Enclosing the natural occupation numbers of quartet GaC

GaC has a bond of 2.02 Å, with z pointing from Ga to C. Ĥ is the Coulomb Hamiltonian of 7 electrons (30 more are frozen) in 8 orbitals: 8σ² 9σ² 10σ¹ 4π² of Hartree–Fock (ROHF) in cc-pVTZ, and the 3 virtual combinations closest to the STO-3G space. Its rounded integrals define a finite-basis problem, not the continuum one. Energies are in mEh, with totals counted from E(ROHF) = −1961.034 Eh. The spin-averaged Fock levels are 8σ −719 (71% on C), 9σ −386 (89% on Ga), 10σ −141 (84% on C), 4π −112 (90% on C), 5π 157 (90% on Ga) and 11σ 413 (67% on Ga). Percentages are uncertified weights of orbitals on atoms and, below, of vectors in excitations i → a of the ROHF determinant (only the largest are listed).

ψ is the lowest of 352 ⁴A₂ states (in C₂v), and n₁ ≥ … ≥ n₈ are the eigenvalues of its spin-summed one-electron density matrix. Given sharp floors L under its energy and β under the next level, bound them from the energies E and occupations of trial states φ: configuration interaction truncated by excitation rank. Bounds are rounded outwards. Widths are taken from the printed bounds; other table entries, intermediate steps and diagnostics use unrounded values.

As an exception, sums of occupations come from their rounded bounds. The margin (±) from Weyl's inequality is rounded up.

The second ⁴A₂ level (49% 9σ → 10σ), rounded down, is β = 89. A verified Cholesky factorization of Ĥ − β plus a rank-one term proves that only ψ lies below it (this step needs the whole matrix, and is not timed below). A converged Temple bound gives L ≈ −45.950. By Eckart, the angle between φ and ψ has sin²θ ≤ (E − L)/(β − L). Half of any orbital's occupation is a probability, sin²α, and no measurement separates two states by more than their angle, so α moves by at most θ. By min–max this holds for each n_k.

CISDT lies 0.69355 above L, so θ ≤ arcsin √(0.69355/134.950) ≈ 0.07176. Its n₆ = 0.0396 has α = 0.1413, so ψ's lies between 2 sin²(0.1413 − θ) and 2 sin²(0.1413 + θ), in [0.009, 0.090]. Its n₂ = 1.9255 has α = 1.3765, so ψ's lies between 2 sin²(1.3765 − θ) and 2 sin²(1.3765 + θ), in [1.861, 1.971]. Weyl's inequality with the trace distance gives only n₆ = 0.0396 ± 0.144, which does not even prove it positive. The last column divides by the uncertified true n₆ = 0.0417.
φ | dimension | ms to find φ | E − L | θ ≤ | true θ (uncertified) | n₂ of φ | of ψ | n₆ of φ | of ψ | width/n₆
ROHF | 1 | <0.1 | 45.9 | 0.624 | 0.30 | 2 | [1.319, 2] | 0 | [0, 0.681] | 16
CIS | 14 | 0.4 | 41.9 | 0.592 | 0.28 | 1.9940 | [1.275, 2] | 0.0069 | [0, 0.733] | 18
CISD | 83 | 0.9 | 2.37 | 0.134 | 0.052 | 1.9299 | [1.800, 1.994] | 0.0364 | [0, 0.141] | 3.4
CISDT | 220 | 4 | 0.694 | 0.0718 | 0.023 | 1.9255 | [1.861, 1.971] | 0.0396 | [0.009, 0.090] | 1.9
CISDTQ | 330 | 8 | 0.00832 | 0.00786 | 0.0020 | 1.9221 | [1.915, 1.929] | 0.0416 | [0.0372, 0.0463] | 0.22

With CISDTQ's θ ≤ 0.00786:
occupation | φ's natural orbital | in φ | α | in ψ
n₁ | 100% 8σ | 1.9796 | 1.4696 | [1.9763, 1.9827]
n₂ | 99% 9σ | 1.9221 | 1.3722 | [1.915, 1.929]
n₃ | 99% 10σ | 1.0100 | 0.7904 | [0.994, 1.026]
n₄, n₅ | 100% 4π | 0.9908 | 0.7808 | [0.975, 1.007]
n₆, n₇ | 100% 5π | 0.0416 | 0.1448 | [0.0372, 0.0463]
n₈ | 100% 11σ | 0.0234 | 0.1084 | [0.0201, 0.0270]

The weak occupations, from n₆ on, add up to [0.094, 0.120], while 7 less the others gives [0.04, 0.17]. Between 0.02 and 1.98, a common rule for choosing active orbitals, lie n₂ to n₈, and n₁ remains undecided. Lowering L by 0.1 would widen n₆ to [0.027, 0.060], by 1 to [0.006, 0.105] and by 10 to [0, 0.319].

Varying Ga–C, with new orbitals, CISDTQ gives:
Ga–C | E − L | β − L | θ ≤ | n₂ of φ | of ψ | n₆ of φ | of ψ
1.80 Å | 0.00560 | 124 | 0.00673 | 1.9221 (9σ) | [1.916, 1.928] | 0.0413 (5π) | [0.0375, 0.0453]
2.02 Å | 0.00832 | 135 | 0.00786 | 1.9221 (9σ) | [1.915, 1.929] | 0.0416 (5π) | [0.0372, 0.0463]
2.40 Å | 0.0115 | 144 | 0.00896 | 1.9221 (9σ) | [1.915, 1.929] | 0.0420 (5π) | [0.036, 0.048]
2.70 Å | 0.0109 | 124 | 0.00937 | 1.9213 (9σ) | [1.913, 1.929] | 0.0422 (5π) | [0.036, 0.048]
3.20 Å | 0.00735 | 89 | 0.00907 | 1.9236 (9σ) | [1.916, 1.931] | 0.0446 (11σ) | [0.039, 0.051]